Enclosing the natural occupation numbers of propylene oxide

Propylene oxide, C₃H₆O, has the SMILES CC1CO1, whose order numbers its heavy atoms. The conformer taken has these (x, y, z) in Å: C1 (0.20, −0.27, 1.21), C2 (−0.50, −0.17, −0.12), C3 (0.11, 0.52, −1.27), O4 (0.08, −0.91, −1.21), H on C1 (−0.12, 0.54, 1.88), H on C1 (−0.05, −1.22, 1.70), H on C1 (1.28, −0.22, 1.09), H on C2 (−1.59, −0.22, −0.09), H on C3 (−0.52, 0.98, −2.03), H on C3 (1.10, 0.98, −1.16). Ĥ is the Coulomb Hamiltonian of 8 electrons (24 more are frozen) in 8 orbitals: 13a² 14a² 15a² 16a² of Hartree–Fock (RHF) in cc-pVDZ, and the span of their 4 most occupied MP2 natural virtuals. Its rounded integrals define a finite-basis problem, not the continuum one. Energies are in mEh, with totals counted from E(RHF) = −191.921 Eh. The Fock levels are 13a −522 (31% on H), 14a −514 (32% on H), 15a −441 (71% on O4), 16a −427 (30% on C3), 17a 433, 18a 708 (48% on O4), 19a 845 and 20a 956. Percentages are uncertified weights of orbitals on atoms (all H together) and, below, of vectors in excitations i → a of the RHF determinant (only the largest are listed).

ψ is the lowest of 1764 ¹A states (in C₁), and n₁ ≥ … ≥ n₈ are the eigenvalues of its spin-summed one-electron density matrix. Given sharp floors L under its energy and β under the next level, bound them from the energies E and occupations of trial states φ: configuration interaction with at most a given number of unpaired electrons, the seniority. Bounds are rounded outwards. Widths are taken from the printed bounds; other table entries, intermediate steps and diagnostics use unrounded values.

As an exception, sums of occupations come from their rounded bounds. The margin (±) from Weyl's inequality is rounded up.

The second ¹A level (90% 15a → 17a), rounded down, is β = 423. A verified Cholesky factorization of Ĥ − β plus a rank-one term proves that only ψ lies below it (this step needs the whole matrix, and is not timed below). A converged Temple bound gives L ≈ −46.360. By Eckart, the angle between φ and ψ has sin²θ ≤ (E − L)/(β − L). Half of any orbital's occupation is a probability, sin²α, and no measurement separates two states by more than their angle, so α moves by at most θ. By min–max this holds for each n_k.

Seniority 4 lies 0.18548 above L, so θ ≤ arcsin √(0.18548/469.360) ≈ 0.01989. Its n₅ = 0.0202 has α = 0.1006, so ψ's lies between 2 sin²(0.1006 − θ) and 2 sin²(0.1006 + θ), in [0.012, 0.029]. Its n₄ = 1.9787 has α = 1.4675, so ψ's lies between 2 sin²(1.4675 − θ) and 2 sin²(1.4675 + θ), in [1.969, 1.987]. Weyl's inequality with the trace distance gives only n₅ = 0.0202 ± 0.0398, which does not even prove it positive. The last column divides by the uncertified true n₅ = 0.0204.
φ | dimension | ms to find φ | E − L | θ ≤ | true θ (uncertified) | n₄ of φ | of ψ | n₅ of φ | of ψ | width/n₅
RHF | 1 | <0.1 | 46.4 | 0.320 | 0.16 | 2 | [1.802, 2] | 0 | [0, 0.198] | 9.7
seniority 0 | 70 | 0.3 | 29.2 | 0.253 | 0.12 | 1.9873 | [1.787, 2] | 0.0117 | [0, 0.209] | 10
seniority 2 | 630 | 17 | 23.0 | 0.224 | 0.11 | 1.9842 | [1.811, 2] | 0.0154 | [0, 0.188] | 9.2
seniority 4 | 1470 | 270 | 0.185 | 0.0199 | 0.0075 | 1.9787 | [1.969, 1.987] | 0.0202 | [0.012, 0.029] | 0.83
seniority 6 | 1750 | 410 | 0.0202 | 0.00657 | 0.0023 | 1.9786 | [1.9758, 1.9813] | 0.0204 | [0.0178, 0.0231] | 0.26

With seniority 6's θ ≤ 0.00657:
occupation | φ's natural orbital | in φ | α | in ψ
n₁ | 77% 13a | 1.9998 | 1.5603 | [1.99941, 1.99997]
n₂ | 93% 15a | 1.9874 | 1.4914 | [1.9852, 1.9895]
n₃ | 77% 14a | 1.9863 | 1.4879 | [1.9840, 1.9884]
n₄ | 94% 16a | 1.9786 | 1.4671 | [1.9758, 1.9813]
n₅ | 95% 17a | 0.0204 | 0.1011 | [0.0178, 0.0231]
n₆ | 96% 20a | 0.0120 | 0.0776 | [0.0100, 0.0142]
n₇ | 98% 18a | 0.0098 | 0.0699 | [0.0080, 0.0117]
n₈ | 92% 19a | 0.0058 | 0.0539 | [0.0044, 0.0073]

The weak occupations, from n₅ on, add up to [0.040, 0.057], while 8 less the others gives [0.040, 0.056]. No occupation is proved to lie between 0.02 and 1.98, a common rule for choosing active orbitals, and n₄ and n₅ remain undecided. Lowering L by 0.1 would widen n₅ to [0.014, 0.028], by 1 to [0.005, 0.044] and by 10 to [0, 0.119].

Varying C1–C2 (moving its two sides rigidly), with new orbitals, seniority 6 gives:
C1–C2 | E − L | β − L | θ ≤ | n₄ of φ | of ψ | n₅ of φ | of ψ
1.30 Å | 0.0374 | 472 | 0.00891 | 1.9785 (16a) | [1.9746, 1.9821] | 0.0213 (17a) | [0.0177, 0.0251]
1.51 Å | 0.0202 | 469 | 0.00657 | 1.9786 (16a) | [1.9758, 1.9813] | 0.0204 (17a) | [0.0178, 0.0231]
1.80 Å | 0.0157 | 479 | 0.00573 | 1.9759 (16a) | [1.9733, 1.9784] | 0.0222 (17a) | [0.0198, 0.0247]
2.00 Å | 0.0200 | 440 | 0.00674 | 1.9534 (16a) | [1.9492, 1.9575] | 0.0457 (17a) | [0.0418, 0.0499]
2.40 Å | 0.0220 | 317 | 0.00835 | 1.8616 (16a) | [1.853, 1.870] | 0.1392 (17a) | [0.130, 0.148]